A Delsarte–Yudin test of the axes through an eigenspace embedding of the block graph of a Steiner system S(2, 5, 41) as a ground state of 1/r⁶ on ℝP³⁹

N = 82 undirected axes in ℝ⁴⁰ act as classical particles. Two at an angle θ have the distance r = sin θ. The energy E sums 1/r⁶ over all 3321 pairs, and E₀ is its minimum. The candidate is the axes through the vertices of the block graph of a Steiner system S(2, 5, 41), which is distance-regular with intersection array {45, 20; 1, 25}, projected on the eigenspace 4 of its adjacency matrix and normalized.

Bounds are rounded outwards (lower ones down, upper ones up). Unlike other decimals, differences from a bound (also as percentages) use its printed value.

A vertex has 45, 36 others at graph distances 1, 2. The eigenvalue equation for the inner products t_i at distance i reads 45t₁ = 4, 1 + 24t₁ + 20t₂ = 4t₁, so they are 4/45, −5/36. Their squares sum to 41/20 over all vertices, which confirms the dimension 82/(41/20) = 40. For axes these inner products are squared.

With t = cos²θ, a pair has f(t) = 1/(1 − t)³. The zonal polynomials of ℝP³⁹ are P₁ = (40t − 1)/39, P₂ = (616t² − 84t + 1)/533, P₃ = (32384t³ − 10120t² + 660t − 5)/22919, … Decimals are calculated from unrounded values, and then rounded.
t | partners n | f | P₁ | P₂ | P₃
16/2025 | 45 | 1.0240833 | −277/15795 | 0.00070310 | −1.7496×10⁻⁵
25/1296 | 36 | 1.0601769 | −37/6318 | −2003/2729376 | 0.00018318
So E/N = ½ Σ n f = 42.12506. The candidate's structure factors S_k = 1 + Σ n P_k are S₁ = 0, S₂ = 1.0052, S₃ = 1.0058, so it's a 1-design. Any configuration's S_k are sums of squares, and for h = Σ c_k P_k,
2E/N = 82c₀ − h(1) + Σ n (f − h) + Σ_(k≥1) c_k S_k.
A bound needs h ≤ f and c₁, c₂, … ≥ 0.

Interpolating f at its own 16/2025, 16/2025, 25/1296, 25/1296 gives Newton coefficients 1.0240833, 3.0967177, 6.3642918, 10.857529, and h = 1.0878906 + 3.9559964 P₁ + 8.1128923 P₂ + 7.6841559 P₃. It proves E₀/N ≥ 34.183, and misses the candidate by (c₂S₂ + c₃S₃)/2 ≈ 7.94.

With S₁ = 0 the 81 partners have the mean t = 7/540, so Jensen's inequality suggests a tangent nearby. At t = 1/77, f = 456533/438976 and f′ = 3.1610385, so the tangent is h = 1.0779689 + 3.0820125 P₁. The slack f − h = (5929/33362176)(t − 1/77)²(35267 − 47278t + 17787t²)/(1 − t)³ is nonnegative on [0, 1). Hence E₀/N ≥ (82c₀ − h(1))/2 ≈ (82 × 1.0779689 − 456533/109744)/2, and
42.11673 ≤ E₀/N ≤ 42.12506.

These bounds differ by 0.00833, which is 0.43% of the 1.95 saved over random positions. Of the slack, 44.4% comes from t = 16/2025 and 55.6% from t = 25/1296. The candidate is not a ground state: numerical descent reaches a verified E/N ≤ 42.12134, which is below the candidate's E/N by 0.00372, or 45% of the gap. So 42.11673 ≤ E₀/N ≤ 42.12134.